A conformal image of the disc, of degree 11 and with twofold symmetry

The region is the image of |z| < 1 under f = z + z³/4 + 3z⁵/20 + z⁷/14 + z⁹/18 + z¹¹/44. Bound the lowest eigenvalue λ of the continuum −∇² with a hard wall.

Bounds are rounded outwards (lower ones down, upper ones up). Gaps and percentages come from the printed bounds.

Here f′ = 1 + 3z²/4 + 3z⁴/4 + z⁶/2 + z⁸/2 + z¹⁰/4. As (1 − z²)f′ = 1 − z²/4 − z⁶/4 − z¹⁰/4 − z¹²/4 has a positive real part, f is close-to-convex and so one-to-one (Kaplan). Pulled back to the disc, with z = r exp(iθ), the problem is −∇²ψ = λ|f′|²ψ. The area is π(1 + 3/16 + 9/80 + 1/28 + 1/36 + 1/176) ≤ 1.36918π, so with j = 2.4048255…, Faber–Krahn gives λ ≥ j²/1.36918 ≥ 4.223. The trial state 1 − r² gives λ ≤ 1/(1/6 + 3/320 + 3/1120 + 1/2016 + 1/3960 + 1/27456) ≤ 5.571. The torsion function solves −∇²w₁ = |f′|² term by term:

source | term of w₁ | ∫source×w₁/π
1 | (1 − r²)/4 | 0.14334
9r⁴/16 | (1 − r⁶)/64 | 0.01414
9r⁸/16 | 9(1 − r¹⁰)/1600 | 0.00581
r¹²/4 | (1 − r¹⁴)/784 | 0.00141
r¹⁶/4 | (1 − r¹⁸)/1296 | 0.00089
r²⁰/16 | (1 − r²²)/7744 | 0.00015
3r²/2 × cos 2θ | (r² − r⁴)/8 × cos 2θ | 0.01146
9r⁶/8 × cos 2θ | 3(r² − r⁸)/160 × cos 2θ | 0.00361
3r¹⁰/4 × cos 2θ | 3(r² − r¹²)/560 × cos 2θ | 0.00133
r¹⁴/2 × cos 2θ | (r² − r¹⁶)/504 × cos 2θ | 0.00056
r¹⁸/4 × cos 2θ | (r² − r²⁰)/1584 × cos 2θ | 0.00020
3r⁴/2 × cos 4θ | 3(r⁴ − r⁶)/40 × cos 4θ | 0.00276
3r⁸/4 × cos 4θ | (r⁴ − r¹⁰)/112 × cos 4θ | 0.00076
3r¹²/4 × cos 4θ | (r⁴ − r¹⁴)/240 × cos 4θ | 0.00048
r¹⁶/4 × cos 4θ | (r⁴ − r¹⁸)/1232 × cos 4θ | 0.00011
r⁶ × cos 6θ | (r⁶ − r⁸)/28 × cos 6θ | 0.00052
3r¹⁰/4 × cos 6θ | (r⁶ − r¹²)/144 × cos 6θ | 0.00025
3r¹⁴/8 × cos 6θ | 3(r⁶ − r¹⁶)/1760 × cos 6θ | 0.00009
r⁸ × cos 8θ | (r⁸ − r¹⁰)/36 × cos 8θ | 0.00019
3r¹²/8 × cos 8θ | (r⁸ − r¹⁴)/352 × cos 8θ | 0.00005
r¹⁰/2 × cos 10θ | (r¹⁰ − r¹²)/88 × cos 10θ | 0.00002

The last column adds up to m₁ ≤ 0.18813. The disc with the same torsional rigidity πm₁ has a lower level (Kohler-Jobin), so λ ≥ j²/√(8m₁) ≥ 4.7140. Iterate −∇²wₙ₊₁ = |f′|²wₙ exactly, with mₙ = ∫|f′|²wₙ/π and m₀ = area/π. Then wₙ has the energy m₂ₙ₋₁/m₂ₙ, an upper bound, and the variance m₂ₙ₋₂/m₂ₙ − (m₂ₙ₋₁/m₂ₙ)². From below, Payne–Rayner's (∫ψ)² ≥ (4π/λ)∫ψ² gives λ²ⁿ⁺¹ ≥ 4/m₂ₙ, and Temple can use λ₂ ≥ 8.44, twice Faber–Krahn's bound (Krahn–Szegő).

n | m₂ₙ₋₁ | m₂ₙ | variance | Payne–Rayner | Temple | upper | Temple's gap/upper | time so far
1 | 0.18812 | 0.034399 | 9.895 | 4.8809 | 2.138 | 5.469 | 61% | 6 ms
2 | 0.0065208 | 0.0012464 | 0.23 | 5.0266 | 5.160 | 5.232 | 1.4% | 40 ms
3 | 0.00023883 | 4.5801×10⁻⁵ | 0.022 | 5.0802 | 5.2077 | 5.2146 | 0.13% | 0.1 s

The best mixtures of the first two, three and four iterates put λ in [5.177, 5.220], [5.21149, 5.21240] and [5.212342, 5.212347]. Against the last upper bound, Faber–Krahn is 19% too low, and Kohler-Jobin 9.6%.